Be³⁺ in a spherical cavity with a metal wall: local-energy bounds

In atomic units, H = −½∇² − 4/r + 16 − 0.125/(0.0625 − r²) acts in the 3D continuum region r < 0.25, with ψ = 0 at r = 0.25. The last two terms are the potentials of the charge that the nucleus and the electron induce on the grounded wall. Bound E, the lowest level with ℓ = 0, from both sides. Levels are counted within that sector.

Bounds are rounded outwards (lower ones down, upper ones up). Gaps come from the printed numbers.

Put r = 0.25x and write the radial function as f(x). On 0 < x < 1,
  Hf = [−(8x − 8x³)f″ − (16 − 16x²)f′ − (16 − 14x − 16x² + 16x³)f]/(x − x³).
The boundary condition is f(1) = 0. If f > 0 inside, E lies between the extremes of the local energy e = Hf/f (Barta). For e to stay finite, f needs f′(0) = −f(0) (the cusp) and f″(1) = −(15/8)f′(1).

For f = a₀ + a₁x + a₂x² + a₃x³ that means a₀ + a₁ = 0, a₀ + a₁ + a₂ + a₃ = 0 and 15a₁ + 46a₂ + 93a₃ = 0, so f = 47 − 47x − 15x² + 15x³ = (1 − x)(47 − 15x²). Then e = (2130 + 2402x − 240x³)/(47 + 47x − 15x² − 15x³), which is least at x = 0 and greatest at x = 1, so 2130/47 ≤ E ≤ 67.0625.

Degree 4 allows:
  f = (1 − x)(25 − 12x² + 3x³) = 25 − 25x − 12x² + 15x³ − 3x⁴,
  f′ = −25 − 24x + 45x² − 12x³,
  f″ = −24 + 90x − 36x²,
  (x − x³)·Hf = 1326x − 1598x² − 1304x³ + 1906x⁴ − 90x⁵ − 288x⁶ + 48x⁷,
  e = (1326 + 1054x − 522x² − 192x³ + 48x⁴)/(25 + 25x − 12x² − 9x³ + 3x⁴).
Expand both polynomials in x^j(1 − x)^(4 − j):
j | numerator | denominator | ratio
0 | 1326 | 25 | 53.04
1 | 6358 | 125 | 50.86
2 | 10596 | 213 | 49.75
3 | 7230 | 142 | 50.92
4 | 1714 | 32 | 53.56
The denominators are positive, so f has no other zero and e is a weighted mean of the ratios. Rows 2 and 4, rounded outwards, prove 49.74 ≤ E ≤ 53.57. Subdivision sharpens that to 50.68 ≤ E ≤ 53.57, with e least near x = 0.47.

Degree 8 does better:
  f = (1 − x)(14167 − 6205x² + 293x³ + 901x⁴ − 21x⁵ − 95x⁶ + 16x⁷) = 14167 − 14167x − 6205x² + 6498x³ + 608x⁴ − 922x⁵ − 74x⁶ + 111x⁷ − 16x⁸,
  f′ = −14167 − 12410x + 19494x² + 2432x³ − 4610x⁴ − 444x⁵ + 777x⁶ − 128x⁷,
  f″ = −12410 + 38988x + 7296x² − 18440x³ − 2220x⁴ + 4662x⁵ − 896x⁶,
  (x − x³)·Hf = 722850x − 722866x² − 1039302x³ + 1053724x⁴ + 348656x⁵ − 376972x⁶ − 42940x⁷ + 65106x⁸ − 6480x⁹ − 2032x¹⁰ + 256x¹¹,
  e = (722850 + 722834x − 316484x² − 302078x³ + 60984x⁴ + 47074x⁵ − 9776x⁶ − 1520x⁷ + 256x⁸)/(14167 + 14167x − 6205x² − 5912x³ + 1194x⁴ + 880x⁵ − 116x⁶ − 79x⁷ + 16x⁸).
Expand both polynomials in x^j(1 − x)^(8 − j):
j | numerator | denominator | ratio
0 | 722850 | 14167 | 51.023505
1 | 6505634 | 127503 | 51.023380
2 | 24983154 | 489640 | 51.023515
3 | 53458132 | 1047717 | 51.023446
4 | 69702024 | 1366094 | 51.022861
5 | 56719340 | 1111633 | 51.023440
6 | 28148624 | 551676 | 51.023833
7 | 7797430 | 152820 | 51.023623
8 | 924140 | 18112 | 51.023631
Rows 4 and 6, rounded outwards, prove 51.022860 ≤ E ≤ 51.023833. Subdivision sharpens that to 51.023324 ≤ E ≤ 51.023650, with e least near x = 0.44.

The next level in the sector is Δ ≈ 226 higher. Polynomials fitted to flatten e about a numerical solution's energy, checked exactly, give:
degree | lower | upper | gap/Δ | seconds
5 | 50.82 | 51.24 | 0.0019 | 0.008
7 | 51.0219 | 51.0250 | 1.4e-5 | 0.01
9 | 51.0234033 | 51.0234079 | 2.0e-8 | 0.02

At E ≈ 51.02 the eigenfunction's series begins 1 − x − 0.438x² + 0.459x³ + 0.0430x⁴ − 0.0653x⁵, and f/14167 begins 1 − x − 0.438x² + 0.459x³ + 0.0429x⁴ − 0.0651x⁵. The printed f of degree 8 has ⟨r⟩ ≈ 0.1175, against 0.1175 for the eigenfunction (both uncertified). Its bounds are 1.4e-6 Δ apart, while its mean energy agrees with E to 1e-8 Δ.

Local-energy bounds on the lowest level at four values of ℓ:
ℓ | lower | upper
0 | 51.02 | 51.03
1 | 143.97 | 143.98
2 | 251.36 | 251.37
3 | 377.75 | 377.76
So E lies below every level of ℓ = 1, 2 and 3.